Lower bounds from smaller clusters, for charges (−1, −3, +1, +3) of masses (3, 3, 2, 1) in a plane

Four point charges move in a continuous plane, with H = Σ pᵢ²/2mᵢ + Σᵢ<ⱼ qᵢqⱼ/rᵢⱼ and ħ = 1. Particles 1 to 4 have charges −1, −3, +1, +3 and masses 3, 3, 2, 1. E is the bottom of the spectrum, at zero total momentum. Labels such as 13 name groups of particles. Bound E by splitting H.

Bounds are rounded outwards (lower ones down, upper ones up), with each ν in the sums over pairs rounded down. Gaps, and percentages of them, come from the printed numbers.

If H is split into pieces, E is at least the sum of their ground energies. An attraction −g/r with kinetic energy νk²/2, where the momentum k is conjugate to the separation, has the ground energy −2g²/ν. An isolated pair has ν = 1/mᵢ + 1/mⱼ:
attracting pairs | g | ν | energy alone
13 | 1 | 5/6 | −2.4
14 | 3 | 4/3 | −13.5
23 | 3 | 5/6 | −21.6
24 | 9 | 4/3 | −121.5

Drop the repulsions (12, 34) and divide each particle's kinetic energy equally among its attractions. Rounded down, the pairs get ν₁₃ = ν₂₃ = 5/12; ν₁₄ = ν₂₄ = 2/3, so E ≥ −2[1/(5/12) + 9/(2/3) + 9/(5/12) + 81/(2/3)] = −318.00. Better, particle 1 gives 0.05 to 13 and 0.95 to 14; 2 gives 0.08 to 23 and 0.92 to 24; 3 gives 0.24 to 13 and 0.76 to 23; 4 gives 0.09 to 14 and 0.91 to 24. Then ν₁₃ = 0.1366; ν₁₄ = ν₂₃ = 0.4066; ν₂₄ = 1.216, and E ≥ −2[1/0.1366 + 2 × 9/0.4066 + 81/1.216] ≥ −236.41.

At zero total momentum p₁ can be eliminated, and any combination Σcₙpₙ with cⱼ − cᵢ = 1 (and c₁ = 0) is conjugate to the separation of i and j. A semidefinite program picks
k₁₃ = 0.486p₂ + p₃ + 0.454p₄, ν₁₃ = 0.26
k₁₄ = 0.753p₂ + 0.57p₃ + p₄, ν₁₄ = 0.697
k₂₃ = −0.296p₂ + 0.704p₃ − 0.199p₄, ν₂₃ = 0.668
k₂₄ = −0.343p₂ − 0.106p₃ + 0.657p₄, ν₂₄ = 1.283
To three decimals, Σνk² is 0.666p₂² + 0.832p₃² + 1.331p₄² + 0.666p₂·p₃ + 0.665p₂·p₄ + 0.665p₃·p₄, and twice the kinetic energy is 0.667p₂² + 0.833p₃² + 1.333p₄² + 0.667p₂·p₃ + 0.667p₂·p₄ + 0.667p₃·p₄. Unrounded, the latter minus the former is positive semidefinite. So E ≥ −2[1/0.26 + 9/0.697 + 9/0.668 + 81/1.283] ≥ −186.73.

A triple can also keep part of a repulsion. Each takes a positive part of the kinetic form, which fixes its three ν (rounded here, with their shares of the isolated values; the rest of each is spent in triples that lack that pair). Its energy is at least inf (hφ)/φ for its Hamiltonian h and any φ > 0 (Barta). Here log φ is a polynomial of 255 terms in compactified distances, and Bernstein expansions verify the infimum. With optimized shares:
134: potential −0.54/r₁₃ − 0.06/r₁₄ + 0.06/r₃₄, with ν₁₃ = 0.3562 (43%), ν₁₄ = 0.1123 (8.4%), ν₃₄ = 0.0696 (4.6%). Its pair 13 alone would have −1.637, and the triple is above −1.669.
234: potential −2.94/r₂₃ − 3.87/r₂₄ + 2.94/r₃₄, with ν₂₃ = 0.6291 (75%), ν₂₄ = 0.5681 (43%), ν₃₄ = 0.5893 (39%). Its pair 24 alone would have −52.73, and the triple is above −53.391.
123: potential −0.46/r₁₃ − 0.06/r₂₃ + 0.06/r₁₂, with ν₁₃ = 0.30345 (36%), ν₂₃ = 0.08617 (10%), ν₁₂ = 0.06899 (10%). Its pair 13 alone would have −1.395, and the triple is above −1.433.
124: potential −2.94/r₁₄ − 5.13/r₂₄ + 2.94/r₁₂, with ν₁₄ = 0.8945 (67%), ν₂₄ = 0.7652 (57%), ν₁₂ = 0.2192 (33%). Its pair 24 alone would have −68.78, and the triple is above −69.537.
So E ≥ −1.669 − 53.391 − 1.433 − 69.537 ≥ −126.03.

From above, 200 correlated Gaussians give E ≤ −124.00, in ball arithmetic. Relative to that energy:
pieces | E ≥ | gap | seconds
pairs, equal shares | −318.00 | 156% | –
pairs, tuned shares | −236.41 | 91% | –
pairs, mixed momenta | −186.73 | 51% | 0.03
triples | −126.03 | 1.6% | 130
Thus −126.03 ≤ E ≤ −124.00, from the row for triples. Triples close 97% of the gap that pairs leave.

The rest is uncertified. The triples' own trial energies add up to −125.12, so up to about 45% of their gap comes from bounding them, and the rest from the splitting. With the repulsions dropped, the best triples would give about −182. In the Gaussian state the repulsion is 6.39 (12) and 6.72 (34), or 21% of the pairs' gap of 62.73. Each triple's mean in that state exceeds its bound. The last column is the loss, relative to |E|, of the best splitting without that triple and its copies.
triple | mean | excess, over all copies | loss without it
134 | −1.527 | 0.142 | under 0.5%
234 | −52.501 | 0.890 | 17%
123 | −1.315 | 0.118 | under 0.5%
124 | −68.664 | 0.873 | 19%

The relaxations' optimal ⟨1/r⟩, beside the Gaussian state's:
pairs | coupling | pairs' optimum | triples' optimum | Gaussians
12 | +3 | dropped | 4.0 | 2.13
13 | −1 | 15.4 | 6.0 | 4.86
14 | −3 | 17.2 | 4.8 | 2.26
23 | −3 | 18.0 | 5.1 | 2.47
24 | −9 | 28.1 | 26 | 26.9
34 | +3 | dropped | 3.9 | 2.24